Is there a gap in a four-state chain with the moves 10 ↔ 23 and 13 ↔ 31?

Each site of an infinite chain has the states |0⟩, |1⟩, |2⟩, |3⟩, and H = Σhᵢ, where hᵢ acts on 2 consecutive sites as P₁ + P₂ + 2P₃, with orthogonal projectors on
P₁: 2|10⟩ − |23⟩
P₂: |13⟩ − 2|31⟩
P₃: |20⟩
Bound Δ, the infimum of the positive spectrum over all finite defects and domain walls between zero-energy states.

All bounds are rounded outwards (lower ones down, upper ones up). The factor after “at least” comes from the printed bounds, and is rounded down.

The moves conserve the counts N(1) + N(2) and N(1) + N(3). Up to period 3, the repeating patterns on which no term acts are 0, 1, 2, 3, 03, 12, 003, 033, 112 and 122.

Upper bounds. H maps a finite defect in such patterns only to other shapes and positions of it, and any positive level among these is at least Δ (z is the Bloch phase per step, tried at ±1). A search of hundreds of defects for low levels gave these examples:
- …111 3 111… only hops, in steps of 1. On it 5H = 5 − 2z − 2z⁻¹. At z = 1 this is 1/5.
- …000 133 000…, …000 313 000…, …000 331 000… and …000 3323 000… form a closed class, which stays in place. On it 5H = [[1,−2,0,0], [−2,5,−2,0], [0,−2,8,−2], [0,0,−2,1]]. Here there is 1 zero mode, and the next level is (5 − 2√5)/5 ≤ 0.1056.
- …000 1333 000…, …000 3133 000…, …000 3313 000…, …000 3331 000… and …000 33323 000… form a closed class, which stays in place. On it 5H = [[1,−2,0,0,0], [−2,5,−2,0,0], [0,−2,5,−2,0], [0,0,−2,8,−2], [0,0,0,−2,1]]. Here there is 1 zero mode, and the next level is at most 0.08471, a root of 625x⁴ − 2500x³ + 3150x² − 1300x + 89.
- …333 211 333… reaches more than 1000 shapes. Keeping 3, 10, 40, 200, 1000 of them, always adding the narrowest neighbour (widths up to 4, 5, 8, 12, 20), and minimizing ⟨H²⟩/⟨H⟩, which ignores zero modes, gives Δ ≤ 0.488, 0.293, 0.0262, 0.00476, 0.00471.

On 3 sites, h₁+h₂ splits the strings on which it acts into connected classes:
010 023 (and 7 more with this spectrum): [[4,−2], [−2,1]]/5, eigenvalues 0, 1
020 (and 7 more with this spectrum): 2
101 213 231 (and 2 more with this spectrum): [[4,0,−2], [0,1,−2], [−2,−2,5]]/5, eigenvalues 0, 3/5, 7/5
130 310 323: [[1,−2,0], [−2,8,−2], [0,−2,1]]/5, eigenvalues 0, 1/5, 9/5

Lower bounds. Let εₘ be the least nonzero level of m consecutive terms with open ends. Terms more than 1 apart commute, so their products are ≥ 0, and ‖h‖ ≤ 2. Squaring the block and adding its translates, as Knabe did, then gives Δ ≥ (mεₘ − 2)/(m − 1), which no length below makes positive. A semidefinite program also looks for a γ for which H² − γH splits into positive m-term pieces and positive distant products, so Δ ≥ γ.
m | largest matrix | εₘ ≥ | in the class of | unknowns in the program | γ | seconds
2 | 3 | 1/5 | 130 | 3 | fails (≈ −0.20) | 0.03
3 | 6 | 0.1055 | 1301 | 28 | fails (≈ −0.055) | 0.08
4 | 10 | 0.0343 | 13301 | 194 | fails (≈ −0.018) | 0.4
5 | 20 | 0.0202 | 133011 | 1196 | fails (≈ −0.011) | 3

So Δ ≤ 0.00471, and none of these lower bounds is positive. The level ε₅ exceeds Δ by a factor of at least 4.2.